Ising model on the fcc lattice of corners and face centres, with J₁, J₁′, J₂ and h

The infinite fcc lattice of corners and face centres consists of the integer points (x, y, z) with no odd coordinate (type A) or two (type B), with metric R² = x² + y² + z². Each site has a spin σ = ±1, and H = Σ J σᵢσⱼ − Σ h σᵢ, counting each pair once, with couplings labelled by symmetry class.

class | R² | example | pairs per site
1 | 2 | (0,0,0) to (1,1,0), A–B | 3
1′ | 2 | (1,1,0) to (1,0,1), B–B | 3
2 | 4 | (−1,1,0) to (1,1,0), B–B, ends share 2 class-1 neighbours | 3/2

Bound the ground-state energy per site, E₀, for (J₁, J₁′, J₂, h) = (−10, 6, 5, 9), (−3, 3, 1, 6), (4, 3, 3, 4) and (3, 3, 1, 15).

With spatial averages M = ⟨σ⟩ and C = ⟨σᵢσⱼ⟩, the energy per site is E = 3J₁C₁ + 3J₁′C₁′ + (3/2)J₂C₂ − (1/4)hM_A − (3/4)hM_B. An inequality that holds in every state of a small cluster can be averaged over all the cluster's symmetry images. That makes it a linear constraint on these moments in any configuration, periodic or not. Below, a, b, c, … are the values on a cluster's sites, in order, and brackets give the classes of their pairs. Each step adds a constraint that the last optimum violates, and minimizes E again. The steps were picked from a wider search, with the final certificate known.

For (−10, 6, 5, 9), E = −(9/4)M_A − (27/4)M_B − 30C₁ + 18C₁′ + (15/2)C₂. Term by term, E ≥ −129/2 at the moments (M_A, M_B, C₁, C₁′, C₂) = (1, 1, 1, −1, −1).
On the pair a (−1,1,0), b (1,1,0) [types BB; in class 2], L₁ = ⟨(1−a)(1−b)⟩ = 1 − 2M_B + C₂ ≥ 0. It was −2 at the last optimum; now linear programming gives E ≥ −231/4 at (1, 0, 1, −1, −1).
On (0,0,0), (1,1,0) [types AB; in class 1], L₂ = ⟨(1−a)(1+b)⟩ = 1 − M_A + M_B − C₁ ≥ 0. It was −1; now E ≥ −111/2 at (0, 0, 1, −1, −1).
On the equilateral triangle a (0,0,0), b (1,1,0), c (1,0,1) [types ABB; ab, ac in class 1; bc in 1′], ⟨(b+c−a)²⟩ = 3 − 4C₁ + 2C₁′ ≥ 1, as the sum is odd, so L₃ = 1 − 2C₁ + C₁′ ≥ 0. It was −2; now E ≥ −111/4 at (1, 0, 0, −1, −1).
On (1,1,0), (1,0,1), (0,1,1) [types BBB; all pairs in class 1′], (a+b+c)² ≥ 1 gives L₄ = 1 + 3C₁′ ≥ 0. It was −2; now E ≥ −25 at (2/3, 0, 1/3, −1/3, −1).
On (0,0,0), (−1,1,0), (1,1,0) [types ABB; ab, ac in 1; bc in 2], (b+c−a)² ≥ 1 gives L₅ = 1 − 2C₁ + C₂ ≥ 0. It was −2/3; now E ≥ −23 at (1, 1/3, 1/3, −1/3, −1/3).
On the square a (1,0,−1), b (1,−1,0), c (1,1,0), d (1,0,1) [types BBBB; ab, ac, bd, cd in 1′; ad, bc in 2], ⟨(a+b+c+d−1)²⟩ = 5 − 8M_B + 8C₁′ + 4C₂ ≥ 1, so L₆ = 1 − 2M_B + 2C₁′ + C₂ ≥ 0. It was −2/3; now E ≥ −165/8 at (1, 1/2, 1/2, 0, 0).
The certificate is E + 165/8 = (15/16)L₁ + (9/4)L₂ + (87/8)L₃ + 3L₅ + (57/16)L₆, in which no term is negative. From above, a search of periodic cells suggests σ = −1 only at (3,3,0), (0,1,1), (2,1,1), (3,3,2), (1,0,3), (1,2,3), with periods (4,0,0), (0,4,0), (0,0,4) (32-site cell). Per cell 24 of 96, 48 of 96 and 24 of 48 pairs are antiparallel, which matches the optimum, so E₀ = −165/8.
Relative to the ordering energy (a uniformly random configuration’s energy minus this one’s), 165/8, the gap went 213%, 180%, 169%, 35%, 21%, 12%, 0, and dropping one constraint reopens it to 0.61% (L₂), 67% (L₃), 15% (L₅) or 12% (L₆). Dropping just L₁ costs nothing. For general couplings the multipliers are (11h − 12J₁ − 24J₁′ − 12J₂)/16 on L₁, h/4 on L₂, (3h − 12J₁ − 12J₂)/8 on L₃, (3J₂ − h)/2 on L₅ and (12J₁ + 24J₁′ + 12J₂ − 3h)/16 on L₆. Varying J₂ alone, the proof holds for 3 ≤ J₂ ≤ 25/4.

For (−3, 3, 1, 6), E = −(3/2)M_A − (9/2)M_B − 9C₁ + 9C₁′ + (3/2)C₂. With L₁ to L₆, E ≥ −9 at (1, 1, 1/2, 0, 1).
On (1,1,0), (1,0,1) [types BB; in class 1′], L₇ = ⟨(1−a)(1−b)⟩ = 1 − 2M_B + C₁′ ≥ 0. It was −1; now E ≥ −17/2 at (1, 1/3, 1/3, −1/3, 1/3).
The certificate is E + 17/2 = (9/2)L₃ + (1/4)L₄ + (3/2)L₆ + (3/4)L₇ + (3/2)(1 − M_A). Take σ = −1 only where 2x + z ≡ 1 mod 4 (8-site cell). Per cell 8 of 24, 16 of 24 and 4 of 12 pairs are antiparallel, which matches the optimum, so E₀ = −17/2.
Relative to the ordering energy, 17/2, the gap went 5.9%, 0, and dropping one constraint reopens it to 47% (L₃), 5.9% (L₄), 12% (L₆) or 5.9% (L₇). The simpler choice of σ = −1 only at (1,0,1), with periods (2,0,0), (0,2,0), (0,0,2) (4-site cell) has moments (1, 1/3, 1/3, −1/3, 1), so the certificate's nonzero term is L₆ = 2/3, and it lies (3/2)·(2/3) = 1 above the lower bound.

For (4, 3, 3, 4), E = −M_A − 3M_B + 12C₁ + 9C₁′ + (9/2)C₂. With L₁ to L₇, E ≥ −39/2 at (1, −1/3, −1, −1/3, −1).
On the sites of L₂, L₈ = ⟨(1−a)(1−b)⟩ = 1 − M_A − M_B + C₁ ≥ 0. It was −2/3; now E ≥ −113/6 at (1/3, −1/3, −1, −1/3, −1).
On the sites of L₃, (a+b+c)² ≥ 1 gives L₉ = 1 + 2C₁ + C₁′ ≥ 0. It was −4/3; now E ≥ −23/2 at (1, −1/3, −1/3, −1/3, −1).
On (1,−1,0), (1,1,0), (1,0,1) [types BBB; ac, bc in 1′; ab in 2], (a+b+c)² ≥ 1 gives L₁₀ = 1 + 2C₁′ + C₂ ≥ 0. It was −2/3; now E ≥ −11 at (1/2, 0, −1/2, 0, −1).
On the sites of L₅, (a+b+c)² ≥ 1 gives L₁₁ = 1 + 2C₁ + C₂ ≥ 0. It was −1; now E ≥ −55/6 at (2/3, 0, −1/3, −1/3, −1/3).
On the regular tetrahedron a (0,0,0), b (1,1,0), c (1,0,1), d (0,1,1) [types ABBB; ab, ac, ad in 1; bc, bd, cd in 1′], ⟨(a+b+c+d−1)²⟩ = 5 − 2M_A − 6M_B + 6C₁ + 6C₁′ ≥ 1, so L₁₂ = 2 − M_A − 3M_B + 3C₁ + 3C₁′ ≥ 0. It was −2/3; now E ≥ −17/2 at (1, −1/3, −1/3, −1/3, −1/3).
On the sites of L₆, ⟨(a+b+c+d+1)²⟩ = 5 + 8M_B + 8C₁′ + 4C₂ ≥ 1, so L₁₃ = 1 + 2M_B + 2C₁′ + C₂ ≥ 0. It was −2/3, but (0, 0, −1/3, −1/3, −1/3) still reaches −17/2.
On a (1,0,−1), b (1,−1,0), c (0,0,0), d (1,1,0), e (1,0,1) [types BBABB; ac, bc, cd, ce in 1; ab, ad, be, de in 1′; ae, bd in 2], ⟨(a+b+c+d+e)²⟩ = 5 + 8C₁ + 8C₁′ + 4C₂ ≥ 1, so L₁₄ = 1 + 2C₁ + 2C₁′ + C₂ ≥ 0. It was −2/3; now E ≥ −13/2 at (1/2, 1/4, −1/4, 0, −1/2).
The certificate is E + 13/2 = (3/2)L₁₁ + L₁₂ + 3L₁₄. Take σ = −1 only at (0,0,0), (2,0,0), (0,2,0), (2,2,0), (3,3,0), (0,1,1), (2,1,1), (0,0,2), (2,0,2), (0,2,2), (2,2,2), (3,3,2), (1,0,3), (1,2,3), with periods (4,0,0), (0,4,0), (0,0,4) (32-site cell). Per cell 72 of 96, 48 of 96 and 24 of 48 pairs are antiparallel, and the moments are (−1, 1/2, −1/2, 0, 0), so E₀ = −13/2.
Relative to the ordering energy, 13/2, the gap went 200%, 190%, 77%, 69%, 41%, 31%, 31%, 0, and dropping one constraint reopens it to 15% (L₁₁), 15% (L₁₂) or 31% (L₁₄). The simpler choice of σ = −1 only where 2x + z ≡ 0, 1 mod 4 (8-site cell) has moments (0, 0, −1/3, −1/3, 1/3), so the certificate's nonzero term is L₁₁ = 2/3, and it lies (3/2)·(2/3) = 1 above the lower bound.

For (3, 3, 1, 15), E = −(15/4)M_A − (45/4)M_B + 9C₁ + 9C₁′ + (3/2)C₂. With L₁ to L₁₄, E ≥ −123/16 at (1/2, 1/4, −1/4, 0, −1/2).
On the sites of L₁₄, ⟨(a+b+c+d+e−2)²⟩ = 9 − 4M_A − 16M_B + 8C₁ + 8C₁′ + 4C₂ ≥ 1, so L₁₅ = 2 − M_A − 4M_B + 2C₁ + 2C₁′ + C₂ ≥ 0. It was −1/2; now E ≥ −29/4 at (1, 0, 0, −1/3, −1/3).
The certificate is E + 29/4 = (1/16)L₆ + (1/2)L₈ + 2L₁₂ + (3/16)L₁₃ + (5/4)L₁₅. Take σ = −1 only at (1,0,−1), (1,1,0), (0,1,1), (0,3,1), (1,3,2), (1,0,3), with periods (2,2,0), (2,−2,0), (2,0,4) (16-site cell). Per cell 24 of 48, 32 of 48 and 16 of 24 pairs are antiparallel, which matches the optimum, so E₀ = −29/4.
Relative to the ordering energy, 29/4, the gap went 6.0%, 0, and dropping one constraint reopens it to 31% (L₁₂) or 6.0% (L₁₅). Dropping just L₆, L₈ or L₁₃ costs nothing. As M_B = −(1/4)L₆ + (1/4)L₁₃, any configuration within ε of E₀ has −4ε ≤ M_B ≤ (4/3)ε.

The searches whose results were kept took 0.9 s.